Γ₈⊗t₂ Jahn–Teller model: lowest level of a sector

An electronic quartet is coupled to three degenerate vibrations aᵢ through Hermitian 4×4 matrices with ΓᵢΓₖ + ΓₖΓᵢ = 2δᵢₖ. Their number of quanta, N = Σaᵢ†aᵢ, has no cut-off, and in units of one quantum
H = N + 0.4ΣᵢΓᵢ(aᵢ + aᵢ†).
Enclose the lowest energy E among the states that H connects to a state of one quantum that ΣΓᵢaᵢ annihilates.

Bounds are rounded outwards (lower ones down, upper ones up). Gaps, misses and percentage errors come from the printed numbers.

With A = ΣΓᵢaᵢ, anticommutation gives AA† + A†A = 2N + 3. So repeated A† generates a chain from N = 1, along which A†A takes the values 0, 5, 2, 7, 4, …. In this chain d(n) = ⟨n|H|n⟩ and β(n) = ⟨n−1|H|n⟩², counting sites from 0.
d(2j) = 2j + 1, β(2j) = 0.16(2j).
d(2j+1) = 2j + 2, β(2j+1) = 0.16(2j+5).
Thus d = 1, 2, 3, 4, 5, 6, 7, 8, … and β = 0, 0.8, 0.32, 1.12, 0.64, 1.44, 0.96, 1.76, ….

For any weight q > 0, a link can lower the energy by at most qψ(n)² + (β/q)ψ(n−1)², by a completed square. So H ≥ diag R, with R(n) = d(n) − q(n) − β(n+1)/q(n+1) and q(0) = 0. The weights q(2j) = 2j and q(2j+1) = 0.25(2j+5) give
R(2j) = 2j + 1 − 2j − 0.64 = 0.36,
R(2j+1) = 2j + 2 − 0.25(2j+5) − 0.16 = 1.5j + 0.59.
So R = 0.36, 0.59, 0.36, 2.09, 0.36, … and E ≥ R(0) = 0.36.

Now keep sites 0 to 4 exact. For the tail, q(2j) = 0.8(2j) and q(2j+1) = 0.4(2j+5) give
R(2j) = 2j + 1 − 0.8(2j) − 0.4 = 0.4j + 0.6,
R(2j+1) = 2j + 2 − 0.4(2j+5) − 0.2 = 1.2j − 0.2.
Beyond site 4, R(n) ≥ R(6) = 1.8 ≥ x = 0.435, so there the pivots of H − x, eliminated inwards by p(n) = d(n) − x − β(n+1)/p(n+1), are at least q(n). From q(5) = 3.6, rounding down:
p(4): 4.565 − 1.44/3.6 → 4.165
p(3): 3.565 − 0.64/4.165 → 3.411
p(2): 2.565 − 1.12/3.411 → 2.236
p(1): 1.565 − 0.32/2.236 → 1.421
p(0): 0.565 − 0.8/1.421 → 0.002
All are positive, so E ≥ 0.435. The state ψ = (20, −13, 3, −1) has Σψ² = 579 and Σdψ² = 400 + 338 + 27 + 4 = 769, and the links subtract 2(260√0.8 + 39√0.32 + 3√1.12) ≥ 515.57, so ⟨H⟩ ≤ (769 − 515.57)/579 ≤ 0.438.

The coupling lowers the level by S = d(0) − E ≈ 0.563. Each row is a separate certificate, whose pivots keep more digits than the worked ones.
last site kept | lower (pivots) | upper (chain cut there) | gap/S | time
1 | 0.420 | 0.476 | 0.099 | 2 ms
2 | 0.4353 | 0.4418 | 0.012 | 4 ms
3 | 0.43659 | 0.43693 | 6.0e-4 | 4 ms
4 | 0.436674 | 0.436698 | 4.3e-5 | 4 ms
5 | 0.43668272 | 0.43668330 | 1.0e-6 | 4 ms
6 | 0.436682851 | 0.436682880 | 5.2e-8 | 2 ms

The bound 0.36 misses by 14% of S, of which 87% is ⟨R⟩ − R(0) and 13% the dropped squares. Uncertified, ⟨N⟩ ≈ 1.32.

Second-order perturbation theory about site 0 gives 1 − 0.8/1 ≈ 0.200, which is too low by 42% of S. Fourth order adds (0.8/1²)(0.8/1 − 0.32/2) ≈ 0.512, and the sum, 0.712, is too high by 49% of S.

With the couplings scaled by λ, new round weights, and the miss and S taken from each row's upper bound:
λ | bound from the least R | E | its miss/S
0.25 | 0.95000 | [0.95184, 0.95185] | 3.8%
0.5 | 0.8000 | [0.8241, 0.8242] | 14%
1.5 | −0.1250 | [−0.0385, −0.0384] | 8.3%
2 | −0.6400 | [−0.5661, −0.5660] | 4.7%
3 | −1.940 | [−1.753, −1.752] | 6.8%